Consistent marginals for the spin-3/2 Heisenberg J₁–J₂ chain with single-ion anisotropy

Each site n ∈ ℤ has a spin Sₙ of length 3/2 (ħ = 1), and

H = Σₙ [Sₙ·Sₙ₊₁ + 0.5 Sₙ·Sₙ₊₂ + (Sᶻₙ)²].

Bound the ground-state energy per site, e, by requiring a cluster's density matrix to look translation invariant.

Gaps and percentages come from the printed, rounded numbers.

On S₁…S₄, sharing each term equally among its copies gives

K = (1/3) (S₁·S₂ + S₂·S₃ + S₃·S₄) + (1/4) [S₁·S₃ + S₂·S₄ + (Sᶻ₁)² + (Sᶻ₂)² + (Sᶻ₃)² + (Sᶻ₄)²],

whose translates add up to H. The lowest sectors of K begin at −1.959 for total Sᶻ = 0 (44 states), −1.739 for ±1 (40) and −1.120 for ±2 (31). So e ≥ −1.959 (bounds are verified and rounded outwards). Averaged over translations, the true state has the same reduced density matrix (marginal) on S₁S₂S₃ and S₂S₃S₄, and minimizing ⟨K⟩ under that condition raises the bound to −1.544. To see what matters, each row below requires one more operator to have the same mean on all its copies in the cluster. Each was picked for its gain and simplicity, from up to 13 tried at that step.

operator | copies' means in the previous optimal density matrix | e ≥ | part of the full gain so far
Sₙ·Sₙ₊₁ | −2.90, 1.60, −2.90 | −1.609 | 84%
(Sᶻₙ)² | 0.40, 0.70, 0.70, 0.40 | −1.546 | 99.5%

The multipliers of these conditions add terms that cancel between translates. Rounded, they give the certificate

K′ = 0.25 S₁·S₂ + 0.5 S₂·S₃ + 0.25 S₃·S₄ + 0.25 S₁·S₃ + 0.25 S₂·S₄ + 0.5 (Sᶻ₂)² + 0.5 (Sᶻ₃)².

The lowest sectors of K′ begin at −1.560 for total Sᶻ = 0, −1.540 for ±1 and −1.538 for ±2. So e ≥ −1.560. The last row's −1.546 uses the multipliers before rounding, and the full −1.544 uses all the conditions, in separate certificates.

Matrix-product states of bond dimension χ give e ≤ −1.120 (χ = 2), −1.307 (χ = 4), −1.357 (χ = 8), −1.368 (χ = 16) and −1.371 (χ = 32). The best product state found has −1.072, so the correlation energy is about 0.299. The table's three lower bounds impose no condition, equal means for the terms of H, and equal marginals. The gap from the third to −1.371 is given relative to the correlation energy.

cluster | states | no condition | terms of H | marginals | gap | time
S₁S₂S₃ | 64 | −1.670 | −1.670 | −1.670 | 100% | 0.3 s
S₁…S₄ | 256 | −1.959 | −1.546 | −1.544 | 58% | 0.2 s

Hence −1.544 ≤ e ≤ −1.371. The lower bound comes from the marginals on S₁…S₄, by a separate certificate that is not printed. On S₁…S₄, operators outside H close 1% of the gap left at −1.546.

uncertified mean | optimum on 4 spins | trial state
Sₙ·Sₙ₊₁ | −1.385 | −1.345
Sₙ·Sₙ₊₂ | −1.400 | −1.143
(Sᶻₙ)² | 0.541 | 0.546

The optimum has entropy 1.00 bits on S₁…S₄ but 2.60 on S₁S₂S₃, a drop that no translation-invariant state can have.

With coefficient g on O = (Sᶻₙ)², equal marginals within S₁…S₄ and freshly optimized trial states with χ ≤ 16 give:

g | e ≥ | e ≤ | product state | gap | ⟨O⟩ at the optimum | in the trial state
0.25 | −2.044 | −1.899 | −1.510 | 37% | 0.828 | 0.941
0.5 | −1.853 | −1.688 | −1.350 | 49% | 0.709 | 0.758
1 | −1.544 | −1.368 | −1.072 | 59% | 0.541 | 0.547
1.5 | −1.300 | −1.127 | −0.837 | 60% | 0.446 | 0.433
2 | −1.092 | −0.930 | −0.632 | 54% | 0.390 | 0.364